Checking a proposed bound for the transverse-field Ising model on a graph of five sites and five bonds

Each site has a spin ½ with Pauli matrices X, Y, Z, and a string is a product of these. A bound on the lowest eigenvalue E₀ is claimed by adding the numbered lines. Is the proof sound, and is the claim true?
  (a) H = −Z₁Z₂ − 4Z₁Z₃ − 4Z₂Z₃ − 4Z₃Z₄ − Z₄Z₅ − X₁ − X₂ − 2X₃ − 5X₄ − X₅
    (1) −X₁ − Z₁Z₂ ≥ −1, as when one string is ±1 the rest have mean 0
    (2) −X₂ − 4Z₂Z₃ ≥ −4, as when one string is ±1 the rest have mean 0
    (3) −2X₃ − 4Z₁Z₃ ≥ −4, as when one string is ±1 the rest have mean 0
    (4) −5X₄ − 4Z₃Z₄ ≥ −√41, as these anticommute
    (5) −X₅ − Z₄Z₅ ≥ −√2, as these anticommute
    Claim: E₀ ≥ −9 − √2 − √41
  (b) H = −3Z₁Z₂ − 3Z₁Z₃ − 3Z₂Z₃ − 3Z₃Z₄ − 3Z₄Z₅ − X₁ − X₂ − X₃ − X₄ − X₅
    (1) −3Z₁Z₂ − 3Z₁Z₃ − 3Z₂Z₃ ≥ −3, as the strings commute, and their product keeps the three terms from all being negative
    (2) −X₁ ≥ −1
    (3) −X₂ ≥ −1
    (4) −X₃ ≥ −1
    (5) −X₄ − 3Z₃Z₄ ≥ −√10, as these anticommute
    (6) −X₅ − 3Z₄Z₅ ≥ −√10, as these anticommute
    Claim: E₀ ≥ −6 − 2√10
  (c) H = −2Z₁Z₂ + 2Z₁Z₃ + 2Z₂Z₃ − 2Z₃Z₄ + Z₄Z₅ − 2X₁ − 2X₂ − 5X₃ − 2X₄ − 2X₅
    (1) −2X₁ − 2Z₁Z₂ ≥ −2√2, as these anticommute
    (2) −2X₂ + 2Z₂Z₃ ≥ −2√2, as these anticommute
    (3) −5X₃ + 2Z₁Z₃ ≥ −√29, as these anticommute
    (4) −2X₄ − 2Z₃Z₄ ≥ −2√2, as these anticommute
    (5) −2X₅ + Z₄Z₅ ≥ −√5, as these anticommute
    Claim: E₀ ≥ −6√2 − √5 − √29

Proved bounds are rounded outwards (lower ones down, upper ones up). Percentages come from the rounded numbers as printed.

(a) Line by line:
(1) (−X₁ − Z₁Z₂)² = 2, so the minimum is −√2, not −1. It is reached where no one string is ±1.
(2) (−X₂ − 4Z₂Z₃)² = 17, so the minimum is −√17, not −4. It is reached where no one string is ±1.
(3) (−2X₃ − 4Z₁Z₃)² = 20, so the minimum is −2√5, not −4. It is reached where no one string is ±1.
(4) (−5X₄ − 4Z₃Z₄)² = 41, so the minimum is −√41.
(5) (−X₅ − Z₄Z₅)² = 2, so the minimum is −√2.
The left sides add up to H. With lines (1), (2) and (3) corrected, the argument proves only E₀ ≥ −√2 − √17 − 2√5 − √41 − √2 = −2√2 − 2√5 − √17 − √41 ≥ −17.8268, against the claimed −9 − √2 − √41 ≈ −16.8173.

For an upper bound, take these blocks side by side (unnormalized, with Z = 1 on ↑):
  7|↑↑↑⟩ + |↑↑↓⟩ + |↑↓↑⟩ + |↓↑↑⟩ on sites 1, 2 and 3, with ⟨X₁⟩ = ⟨X₂⟩ = ⟨X₃⟩ = 7/26, ⟨Z₃⟩ = 25/26, ⟨Z₁Z₂⟩ = ⟨Z₁Z₃⟩ = ⟨Z₂Z₃⟩ = 12/13
  7|↑↑⟩ + 4|↑↓⟩ + 3|↓↑⟩ + 2|↓↓⟩ on sites 4 and 5, with ⟨X₄⟩ = 29/39, ⟨Z₄⟩ = 2/3, ⟨X₅⟩ = 34/39, ⟨Z₄Z₅⟩ = 14/39
A term's mean is the product of its parts' means in the blocks. This gives ⟨H⟩ = −12/13 − 4·(12/13) − 4·(12/13) − 4·(25/26)·(2/3) − 14/39 − 7/26 − 7/26 − 2·(7/26) − 5·(29/39) − 34/39 = −659/39 ≤ −16.8974. That is below the claimed bound, so the claim is false.

Hence −17.8268 ≤ E₀ ≤ −16.8974, a gap of 5.5% of the trial energy's depth below the spectrum's mean (at 0). Numerically (uncertified) E₀ ≈ −17.0856, so the lower bound has 80% of the slack.

(b) Line by line:
(1) (−Z₁Z₂)(−Z₁Z₃) = Z₂Z₃, so when the first two terms are negative the third is negative too. The least value is −9, not −3.
(2) (−X₁)² = 1, so the minimum is −1.
(3) (−X₂)² = 1, so the minimum is −1.
(4) (−X₃)² = 1, so the minimum is −1.
(5) (−X₄ − 3Z₃Z₄)² = 10, so the minimum is −√10.
(6) (−X₅ − 3Z₄Z₅)² = 10, so the minimum is −√10.
The left sides add up to H. With line (1) corrected, the argument proves only E₀ ≥ −9 − 1 − 1 − 1 − √10 − √10 = −12 − 2√10 ≥ −18.3246, against the claimed −6 − 2√10 ≈ −12.3246.

For an upper bound, take these blocks side by side:
  7|↑↑↑⟩ + |↑↓↑⟩ + |↓↑↑⟩ on sites 1, 2 and 3, with ⟨X₁⟩ = ⟨X₂⟩ = 14/51, ⟨X₃⟩ = 0, ⟨Z₃⟩ = 1, ⟨Z₁Z₂⟩ = 47/51, ⟨Z₁Z₃⟩ = ⟨Z₂Z₃⟩ = 49/51
  7|↑↑⟩ + |↑↓⟩ + |↓↑⟩ on sites 4 and 5, with ⟨X₄⟩ = ⟨X₅⟩ = 14/51, ⟨Z₄⟩ = 49/51, ⟨Z₄Z₅⟩ = 47/51
This gives ⟨H⟩ = −3·(47/51) − 3·(49/51) − 3·(49/51) − 3·(49/51) − 3·(47/51) − 14/51 − 14/51 − 14/51 − 14/51 = −779/51 ≤ −15.2745. That is below the claimed bound, so the claim is false.

Hence −18.3246 ≤ E₀ ≤ −15.2745, a gap of 20% of the trial energy's depth below the spectrum's mean (at 0). Numerically E₀ ≈ −15.4791, so the lower bound has 93% of the slack.

(c) Line by line:
(1) (−2X₁ − 2Z₁Z₂)² = 8, so the minimum is −2√2.
(2) (−2X₂ + 2Z₂Z₃)² = 8, so the minimum is −2√2.
(3) (−5X₃ + 2Z₁Z₃)² = 29, so the minimum is −√29.
(4) (−2X₄ − 2Z₃Z₄)² = 8, so the minimum is −2√2.
(5) (−2X₅ + Z₄Z₅)² = 5, so the minimum is −√5.
The left sides add up to H. So the proof is sound, and E₀ ≥ −6√2 − √5 − √29 ≥ −16.1066.

For an upper bound, start from the state with X₁ = X₂ = X₃ = X₄ = X₅ = 1. With c = cos θ and s = sin θ, U = exp(iθG/2) has U†PU = cP + i·sPG if P anticommutes with G. Apply U in turn for
  G = Z₁Y₂, c₁ = 15/17, s₁ = 8/17
  G = Z₂Y₃, c₂ = 12/13, s₂ = −5/13
  G = Z₃Y₄, c₃ = 24/25, s₃ = 7/25
  G = Y₁Z₃, c₄ = 24/25, s₄ = −7/25
Only products of the fixed strings have nonzero means in the starting state, so ⟨Z₁Z₂⟩ = s₁c₄ + c₁s₂s₄ = 3021/5525, ⟨Z₁Z₃⟩ = s₁s₂c₄ + c₁s₄ = −93/221, ⟨Z₂Z₃⟩ = s₂ = −5/13, ⟨Z₃Z₄⟩ = s₃ = 7/25, ⟨Z₄Z₅⟩ = 0, ⟨X₁⟩ = c₁c₄ − s₁s₂s₄ = 176/221, ⟨X₂⟩ = c₁c₂ = 180/221, ⟨X₃⟩ = c₂c₃c₄ = 6912/8125, ⟨X₄⟩ = c₃ = 24/25, ⟨X₅⟩ = 1. This gives ⟨H⟩ = −2·(3021/5525) + 2·(−93/221) + 2·(−5/13) − 2·(7/25) − 2·(176/221) − 2·(180/221) − 5·(6912/8125) − 2·(24/25) − 2 ≤ −14.6596.

Hence −16.1066 ≤ E₀ ≤ −14.6596, a gap of 9.9% of the trial energy's depth below the spectrum's mean (at 0). Numerically E₀ ≈ −14.8822, so the lower bound has 85% of the slack.